Relaxation rate of a facilitated spin chain with additive rates

In equilibrium the sites of an infinite chain independently hold 0 or 1, with probabilities 1/3 and 2/3. Site i is redrawn at a rate equal to the number of the sets {i + 1, i + 2} and {i + 2, i + 3} that hold only 1's. Bound the generator's gap Δ.

All bounds are rounded outwards (lower ones down, upper ones up). The percentage width comes from the printed bounds, as does the percentage after “at least”, which is rounded down.

Minus the generator is H = Σhᵢ, where hᵢ = g(1 − average over site i), and the rate g depends on the context, which is written with a dot for that site. A site with 111 on its right is always mobile, so that string can spread to free any site, and only constants are invariant.

On 2 free sites (in parentheses) between fixed ones, the nonzero blocks of H are
(00,01)011 (and 3 more with this spectrum): [[2,−2], [−1,1]]/3, eigenvalues 0, 1
(00,01,10,11)110: [[4,−2,−2,0], [−1,5,0,−4], [−1,0,3,−2], [0,−2,−1,3]]/3, characteristic polynomial x(x − 1)(3x² − 12x + 11), eigenvalues 0, 1, (6 − √3)/3, (6 + √3)/3
(00,01,10,11)111: [[6,−4,−2,0], [−2,6,0,−4], [−1,0,5,−4], [0,−2,−2,4]]/3, characteristic polynomial x(x − 2)(3x² − 15x + 16), eigenvalues 0, (15 − √33)/6, 2, (15 + √33)/6

On 3 free sites, the slowest blocks of H are
(000,001,010,011,100,101,110,111)110: [[4,−2,−2,0,0,0,0,0], [−1,7,0,−4,0,−2,0,0], [−1,0,3,−2,0,0,0,0], [0,−2,−1,7,0,0,0,−4], [0,0,0,0,4,−2,−2,0], [0,−1,0,0,−1,6,0,−4], [0,0,0,0,−1,0,3,−2], [0,0,0,−2,0,−2,−1,5]]/3, characteristic polynomial x(x − 1)(3x² − 12x + 11)(27x⁴ − 216x³ + 567x² − 570x + 170), eigenvalues 0, 0.510, 1, (6 − √3)/3, 1.54, …
(000,001,010,011,100,101,110,111)111: [[6,−4,−2,0,0,0,0,0], [−2,8,0,−4,0,−2,0,0], [−1,0,5,−4,0,0,0,0], [0,−2,−2,8,0,0,0,−4], [0,0,0,0,6,−4,−2,0], [0,−1,0,0,−2,7,0,−4], [0,0,0,0,−1,0,5,−4], [0,0,0,−2,0,−2,−2,6]]/3, characteristic polynomial x(x − 2)(3x² − 15x + 16)(27x⁴ − 270x³ + 909x² − 1194x + 488), eigenvalues 0, 0.744, (15 − √33)/6, 1.89, 2, …
(010,011,110,111)011: [[2,−2,0,0], [−1,3,0,−2], [0,0,2,−2], [0,−1,−1,2]]/3, characteristic polynomial x(x − 1)(3x² − 6x + 2), eigenvalues 0, (3 − √3)/3, 1, (3 + √3)/3

Upper bounds. A test function Σₓe^(ikx)uₓ gives Δ ≤ f/S, its Dirichlet form over its variance, per site. Below, [w] is 1 where the string w occurs and 0 elsewhere. For u = [101010] at k = π, f sums probability × rate × |change|² over one direction of each move that contributes: 1010(1→0)011 32/6561 × 1/3 × 1; 10101(1→0)011 64/19683 × 1/3 × 1; 10101(1→0)110 64/19683 × 1/3 × 1; 10101(1→0)111 128/19683 × 2/3 × 1. S is the Fourier sum of the covariances at all distances, and both come from unrounded values. The best few distinct bounds from each length of string, with k the best multiple of π/2 or π/3 for each u:
u | mean | covariance at distance 0, 1, … | k | S | f | Δ ≤
[0] | 1/3 | 2/9 | 0 | 2/9 | 16/81 | 8/9
[00] | 1/9 | 8/81, 2/81 | 0 | 4/27 | 88/729 | 22/27
[10] | 2/9 | 14/81, −4/81 | π | 22/81 | 152/729 | 76/99
[000] | 1/27 | 26/729, 8/729, 2/729 | 0 | 46/729 | 88/2187 | 44/69
[010] | 2/27 | 50/729, −4/729, 8/729 | π | 74/729 | 40/729 | 20/37
[1010] | 4/81 | 308/6561, −16/6561, 56/6561, −16/6561 | π | 484/6561 | 80/2187 | 60/121
[01010] | 4/243 | 956/59049, −16/59049, 200/59049, −16/59049, … | π | 1484/59049 | 80/6561 | 180/371
[101010] | 8/729 | 0.0109, −64/531441, 0.00232, −64/531441, … | π | 0.01706 | 160/19683 | 0.477
Optimizing u on 2, 3, 7, 9 sites (2, 4, 64, 256 parameters, 0.5 s) gives Δ ≤ 0.765, 0.429, 0.216, 0.180.

Lower bounds. Let εₘ be the least nonzero level of m consecutive terms with the worst fixed boundary. Terms more than 3 apart commute, so their products are ≥ 0, and ‖h‖ ≤ 2. Squaring the block and adding its translates, as Knabe did, then gives Δ ≥ (mεₘ − 3² × 2)/(m − 3), which no length below makes positive. More flexibly, a semidefinite program makes Σᵢⱼhᵢhⱼ/(m − |i − j|) − γΣhᵢ/m + Y⊗1 − 1⊗Y ≥ 0 on the block, where Y acts on the excited states of m − 1 terms, within each class of strings that they connect. Over all translates Y cancels and only distant products are missing, so H² ≥ γH and Δ ≥ γ.
m | largest matrix | εₘ ≥ | that boundary | unknowns in Y | γ | seconds
4 | 16 | 0.4226 | …011 | 79 | fails (≈ −0.36) | 0.07
5 | 32 | 0.2902 | …011 | 351 | fails (≈ −0.12) | 0.1
6 | 64 | 0.2741 | …011 | 1486 | none | 2
7 | 128 | 0.2397 | …011 | 6125 | 0.0470 | 53
8 | 256 | 0.2158 | …110 | – | not run | 0.1
9 | 512 | 0.1953 | …110 | – | not run | 0.6

What mattered at m = 7. Each version of that inequality is limited by a worst block state (uncertified), whose products at distance 0, 1, … add up to about the best γ, in units of its energy. With Y = 0 it has 16, 8, 17, 29, 14, 9, 7% of its energy on successive terms, whereas Y forces equal shares.
version | % of its energy in the leading contexts | products by distance | γ
Y = 0 | ·111: 61, ·011: 29, ·110: 10 | 1.612, 0.039, −1.492, −0.565, 0.058, 0.038, 0.009 | none
no products beyond distance 3 | ·111: 58, ·011: 26, ·110: 16 | 1.577, −0.004, −1.451, −0.328 | none
full | ·111: 57, ·011: 26, ·110: 17 | 1.5697, −0.0229, −1.3178, −0.2839, 0.0659, 0.0281, 0.0081 | 0.0470

So 0.0470 ≤ Δ ≤ 0.180, a width of 74% of the upper bound. The level ε₉ exceeds Δ by at least 8.5%.